Classical Heisenberg spins on the simple cubic lattice, with J₁, J₂, J₃ and J₅

The infinite simple cubic lattice consists of the integer points (x, y, z), with metric R² = x² + y² + z². Each site has a classical unit vector S in three dimensions, and H = Σ J Sᵢ·Sⱼ, counting each pair once, with couplings labelled by symmetry class.

class | R² | example | pairs per site
1 | 1 | (0,0,0) to (1,0,0) | 3
2 | 2 | (0,0,0) to (1,1,0) | 6
3 | 3 | (0,0,0) to (1,1,1) | 4
5 | 5 | (0,0,0) to (2,1,0) | 12

Bound the ground-state energy per site, E₀, for (J₁, J₂, J₃, J₅) = (−20, 12, −10, 7), (20, 2, 13, −5), (5, 2, −1, −1) and (3, 3, 2, 2).

Decimal bounds are rounded outwards (lower ones down, upper ones up). Gaps come from the printed bounds.

The Luttinger–Tisza method relaxes |S| = 1 on every site to ⟨|S|²⟩ = 1 on average. The energy is then a quadratic form in Fourier modes, so E₀ ≥ min λ(k), where λ is Λ = ½ Σ J e^(ik·r), summed over the separations r. Here k·r = ux + vy + wz.
Λ = J₁(cos u + cos v + cos w) + 2J₂(cos u cos v + cos u cos w + cos v cos w) + 4J₃ cos u cos v cos w + 2J₅(cos 2u cos v + cos 2u cos w + cos u cos 2v + cos u cos 2w + cos 2v cos w + cos v cos 2w)

Symmetric points of the zone give:
k₁ = (0°, 0°, 0°): 3J₁ + 6J₂ + 4J₃ + 12J₅
k₂ = (180°, 0°, 0°): J₁ − 2J₂ − 4J₃ + 4J₅
k₃ = (180°, 180°, 0°): 4J₃ − J₁ − 2J₂ − 4J₅
k₄ = (180°, 180°, 180°): 6J₂ − 3J₁ − 4J₃ − 12J₅

For (−20, 12, −10, 7), in terms of each class's mean C = ⟨Sᵢ·Sⱼ⟩, the energy per site is E = −60C₁ + 72C₂ − 40C₃ + 84C₅ ≥ −256. A squared sum of the spins a, b, c, … of a cluster is never negative, and averaging it over the cluster's symmetry images constrains these means. Brackets give the classes of its pairs. Elaborate squares can do better than simple ones, but are listed only where they match the best bound from λ.
On the 5-site cluster a (0,0,0), b (1,0,0), c (2,1,0), d (2,0,1), e (0,1,1) [ab in class 1; ae, bc, bd, cd in 2; be in 3; ac, ad, ce, de in 5], ⟨|a − b + c + d + 2e|²⟩ = 8 − 2C₁ + 2C₂ − 4C₃ + 12C₅, so L₁ = 4 − C₁ + C₂ − 2C₃ + 6C₅ ≥ 0.
On the sites of L₁, ⟨|2a + b + 2c + 2d + e|²⟩ = 14 + 4C₁ + 20C₂ + 2C₃ + 24C₅, so L₂ = 7 + 2C₁ + 10C₂ + C₃ + 12C₅ ≥ 0.
On the cube a (0,0,0), b (1,0,0), c (0,1,0), d (1,1,0), e (0,0,1), f (1,0,1), g (0,1,1), k (1,1,1) [ab, ac, ae, bd, bf, cd, cg, dk, ef, eg, fk, gk in 1; ad, af, ag, bc, be, bk, ce, ck, df, dg, ek, fg in 2; ak, bg, cf, de in 3], ⟨|b + c + e + k − a − d − f − g|²⟩ = 8 − 24C₁ + 24C₂ − 8C₃, so L₃ = 1 − 3C₁ + 3C₂ − C₃ ≥ 0. So E + 72 = 12L₁ + L₂ + (50/3)L₃ + (1/3)(1 − C₃) ≥ 0.
In floating point, λ = 56, 24, −72, 88 at the symmetric points. The least found is −72, at k₃.
Collinear spins at azimuth k·r on the site at r, with k = (180°, 180°, 0°), all at polar angle 90° (as whenever none is given), have C = (−1/3, −1/3, 1, −1/3) and E = −72. So E₀ = −72. Relative to the size of the upper bound, the gaps were 256% (bonds) and 0 (squares). The lower bound used only ⟨|S|²⟩ = 1, so it holds for every mode. The uniform mode has eigenvalue 56, so at magnetization M, E ≥ −72 + 128M², and a field h ≥ 256, which adds −hM, saturates the spins.

For (20, 2, 13, −5), E = 60C₁ + 12C₂ + 52C₃ − 60C₅ ≥ −184.
On a (−1,−1,0), b (0,0,0), c (1,0,0), d (0,1,0) [bc, bd in 1; ab, cd in 2; ac, ad in 5], L₄ = ⟨|2b + c + d − a|²⟩ = 7 + 8C₁ − 2C₂ − 4C₅ ≥ 0.
On the octahedron a (0,0,0), b (0,1,0), c (1,1,0), d (0,0,1), e (1,0,1), f (1,1,1) [ab, ad, bc, cf, de, ef in 1; ac, ae, bd, bf, ce, df in 2; af, be, cd in 3], ⟨|a + b + c + d + e + f|²⟩ = 6 + 12C₁ + 12C₂ + 6C₃, so L₅ = 1 + 2C₁ + 2C₂ + C₃ ≥ 0.
On the rectangle a (0,−1,0), b (−1,0,0), c (1,0,1), d (0,1,1) [ab, cd in 2; ac, bd in 3; ad, bc in 5], ⟨|a − b + c − d|²⟩ = 4 − 4C₂ + 4C₃ − 4C₅, so L₆ = 1 − C₂ + C₃ − C₅ ≥ 0.
On a (0,0,0), b (1,0,0), c (2,1,0), d (2,0,1), e (0,1,1), f (1,1,1) [ab, ef in 1; ae, bc, bd, bf, cd, cf, df in 2; af, be in 3; ac, ad, ce, de in 5], ⟨|a + b − c − d + e + f|²⟩ = 6 + 4C₁ − 2C₂ + 4C₃ − 8C₅, so L₇ = 3 + 2C₁ − C₂ + 2C₃ − 4C₅ ≥ 0. So E + 65 = (1/13)L₄ + (224/13)L₅ + (128/13)L₆ + (162/13)L₇ ≥ 0.
Here λ = 64, −56, 48, −40 at the symmetric points. The least found is −56, at k₂. A grid of N steps along each reciprocal period misses at most B(2π/N)²/8, where B sums bounds on Λ's second derivatives in those phases. With B = 540, the grids N = 8, 64, 8192 (refined only where needed, in interval arithmetic) each have the least λ = −56, and so prove E₀ ≥ −97.7, −56.66, −56.0001.
Collinear spins with k = (180°, 0°, 0°) have C = (1/3, −1/3, −1, 1/3) and E = −56. So −56.0001 ≤ E₀ ≤ −56. The gaps were 229% (bonds), 16% (squares) and 0.00018% (Luttinger–Tisza, all from the grid and rounding).

For (5, 2, −1, −1), E = 15C₁ + 12C₂ − 4C₃ − 12C₅ ≥ −43.
On a (0,0,−1), b (0,−1,0), c (−1,0,0), d (0,0,0), e (1,1,0), f (1,0,1) [ad, bd, cd in 1; ab, ac, bc, de, df, ef in 2; ae, bf in 3; af, be, ce, cf in 5], ⟨|a + b + c + d − e − f|²⟩ = 6 + 6C₁ + 4C₂ − 4C₃ − 8C₅, so L₈ = 3 + 3C₁ + 2C₂ − 2C₃ − 4C₅ ≥ 0.
On a (0,0,0), b (1,0,0), c (0,1,0), d (1,1,0), e (0,0,1), f (1,0,1) [ab, ac, ae, bd, bf, cd, ef in 1; ad, af, bc, be, ce, df in 2; cf, de in 3], ⟨|a + b + c + d + e + f|²⟩ = 6 + 14C₁ + 12C₂ + 4C₃, so L₉ = 3 + 7C₁ + 6C₂ + 2C₃ ≥ 0.
On a (0,0,−1), b (0,−1,0), c (−1,0,0), d (1,1,0), e (1,0,1), f (0,1,1) [ab, ac, bc, de, df, ef in 2; ad, be, cf in 3; ae, af, bd, bf, cd, ce in 5], ⟨|a + b + c − d − e − f|²⟩ = 6 + 12C₂ − 6C₃ − 12C₅, so L₁₀ = 1 + 2C₂ − C₃ − 2C₅ ≥ 0.
On a (−1,0,0), b (0,0,0), c (1,0,0), d (0,2,0), e (0,0,1) [ab, bc, be in 1; ae, ce in 2; ac, bd in a further class 4, with R² = 4; ad, cd, de in 5], L₁₁ = ⟨|a + b + c − d + e|²⟩ = 5 + 6C₁ + 4C₂ − 6C₅ ≥ 0. So E + 244/21 = (115/42)L₈ + (13/14)L₉ + (8/21)L₁₀ + (1/21)L₁₁ ≥ 0.
Here λ = 11, 1, −9, 13 at the symmetric points. A numerical search suggests the line k = (180°, 180°, q). Along it, with t = cos q, λ = 8t² − 11t − 6, which is least at t = 11/16, where it is −313/32. The least found is −9.7812, at k = (180°, 180°, 46.6°). With B = 111, the grids N = 8, 64, 8192 have the least λ = −9.7782, −9.7782, −9.7812, and so prove E₀ ≥ −18.4, −9.92, −9.7813, in 0.3 s.
Coplanar spins with k = (180°, 180°, 46.6°) have C = (−0.437637, −0.124725, 0.687088, −0.085697) and E ≤ −9.7812. So −9.7813 ≤ E₀ ≤ −9.7812. The gaps were 340% (bonds), 19% (squares) and 0.0010% (Luttinger–Tisza, all from the grid and rounding).

For (3, 3, 2, 2), E = 9C₁ + 18C₂ + 8C₃ + 24C₅ ≥ −59.
On (0,0,0), (2,1,0), (1,2,0) [bc in 2; ab, ac in 5], ⟨|2a + b + c|²⟩ = 6 + 2C₂ + 8C₅, so L₁₂ = 3 + C₂ + 4C₅ ≥ 0.
On the sites of L₄, ⟨|a + b + c + d|²⟩ = 4 + 4C₁ + 4C₂ + 4C₅, so L₁₃ = 1 + C₁ + C₂ + C₅ ≥ 0.
On the sites of L₆, ⟨|a + b + c + d|²⟩ = 4 + 4C₂ + 4C₃ + 4C₅, so L₁₄ = 1 + C₂ + C₃ + C₅ ≥ 0. So E + 23 = 3L₅ + 4L₁₂ + 3L₁₃ + 5L₁₄ ≥ 0.
Here λ = 59, −3, −9, −23 at the symmetric points. The least found is −23, at k₄.
Collinear spins with k = (180°, 180°, 180°) have C = (−1, 1, −1, −1) and E = −23. So E₀ = −23. The gaps were 157% (bonds) and 0 (squares).